Anticommutation bounds for Ising bonds with mixed axes in a field on a 10-site fragment of the simple cubic lattice

With Pauli matrices X, Y, Z on 10 sites, H is the sum of
−2XᵢXⱼ on i–j = 1–2, 1–4, 2–3, 3–6, 4–8, 6–10, 8–9, 9–10
−ZᵢZⱼ on i–j = 2–5, 4–5, 5–6, 5–7, 5–9
−Zᵢ on every site
Bound its lowest eigenvalue E₀.

Bounds, including those on the stars' eigenvalues, are rounded outwards (lower ones down, upper ones up). Percentages come from the printed bounds.

The 23 terms alone give E₀ ≥ −8×2 − 15×1 = −31. If strings P anticommute in pairs, (Σ cP)² = Σ c². Split H into such groups, and add up their minima:
  −2X₁X₂ − Z₁ ≥ −√5
  −2X₁X₄ − Z₄ ≥ −√5
  −2X₂X₃ − Z₂ ≥ −√5
  −2X₃X₆ − Z₅Z₆ ≥ −√5
  −2X₄X₈ − Z₄Z₅ ≥ −√5
  −2X₆X₁₀ − Z₆ ≥ −√5
  −2X₈X₉ − Z₉ ≥ −√5
  −2X₉X₁₀ − Z₁₀ ≥ −√5
  the 7 terms left, one by one, ≥ −7
So E₀ ≥ −8×√5 − 7×1 ≥ −24.889.

Halving some terms between two groups does better:
  −X₁X₂ − Z₁ ≥ −√2
  −X₁X₂ − Z₂ ≥ −√2
  −2X₁X₄ − Z₄Z₅ ≥ −√5
  −X₂X₃ − Z₂Z₅ ≥ −√2
  −X₂X₃ − Z₃ ≥ −√2
  −2X₃X₆ − Z₅Z₆ ≥ −√5
  −2X₄X₈ − Z₄ ≥ −√5
  −2X₆X₁₀ − Z₆ ≥ −√5
  −X₈X₉ − Z₅Z₉ ≥ −√2
  −X₈X₉ − Z₈ ≥ −√2
  −X₉X₁₀ − Z₉ ≥ −√2
  −X₉X₁₀ − Z₁₀ ≥ −√2
  −Z₅Z₇ ≥ −1
  −Z₅ ≥ −1
  −Z₇ ≥ −1
So E₀ ≥ −8×√2 − 4×√5 − 3×1 ≥ −23.258.

Or split H into stars, each with the field on a site and half of each of its bonds. Their lowest eigenvalues are at least −2.237 for {1,3,8,10}, −2.501 for {2,4,6,9}, −3.5 for {5} and −1.5 for {7}, so E₀ ≥ −23.952.

From above, take a stabilizer state with Z₅ = Z₇ = X₁X₂ = X₁X₄ = X₂X₃ = X₃X₆ = X₄X₈ = X₆X₁₀ = X₈X₉ = +1. Then X₉X₁₀ = X₁X₂·X₁X₄·X₂X₃·X₃X₆·X₄X₈·X₆X₁₀·X₈X₉ = +1 and Z₅Z₇ = Z₅·Z₇ = +1. The other 12 terms average 0, as each anticommutes with one of these (Z₂Z₅ with X₁X₂, Z₄Z₅ with X₁X₄, Z₅Z₆ with X₃X₆, Z₅Z₉ with X₈X₉, Z₁ with X₁X₂, Z₂ with X₁X₂, Z₃ with X₂X₃, Z₄ with X₁X₄, …). So E₀ ≤ −8×2 − 3×1 = −19.

Diagonalization certifies −21.53058 ≤ E₀ ≤ −21.53057. Relative to that upper bound, the groups are 8.0% off, the stars 11% and the stabilizer state 12%. A moment bound minimizes ⟨H⟩ requiring only ⟨O†O⟩ ≥ 0, for O in the span of 1 and:
  the 30 single Paulis (27 moments after symmetry): E₀ ≥ −23.490, 9.1% off
  the 23 terms, knowing only which anticommute (Lovász): E₀ ≥ −23.001, 6.8% off
  the terms, with their true products (40 moments): E₀ ≥ −23.001, 6.8% off
  + all strings on a site or bond (170 moments, 0.2 s): E₀ ≥ −21.574, 0.20% off
  + products of touching terms (242 moments, 0.3 s): E₀ ≥ −21.551, 0.095% off
  + products of any two terms (661 moments, 5 s): E₀ ≥ −21.53072, <0.001% off

Uncertified means of each type of term:
term | Lovász | last relaxation | a ground state
XX | 0.800 | 0.832 | 0.832
ZZ | 0.680 | 0.591 | 0.591
Z | 0.680 | 0.526 | 0.526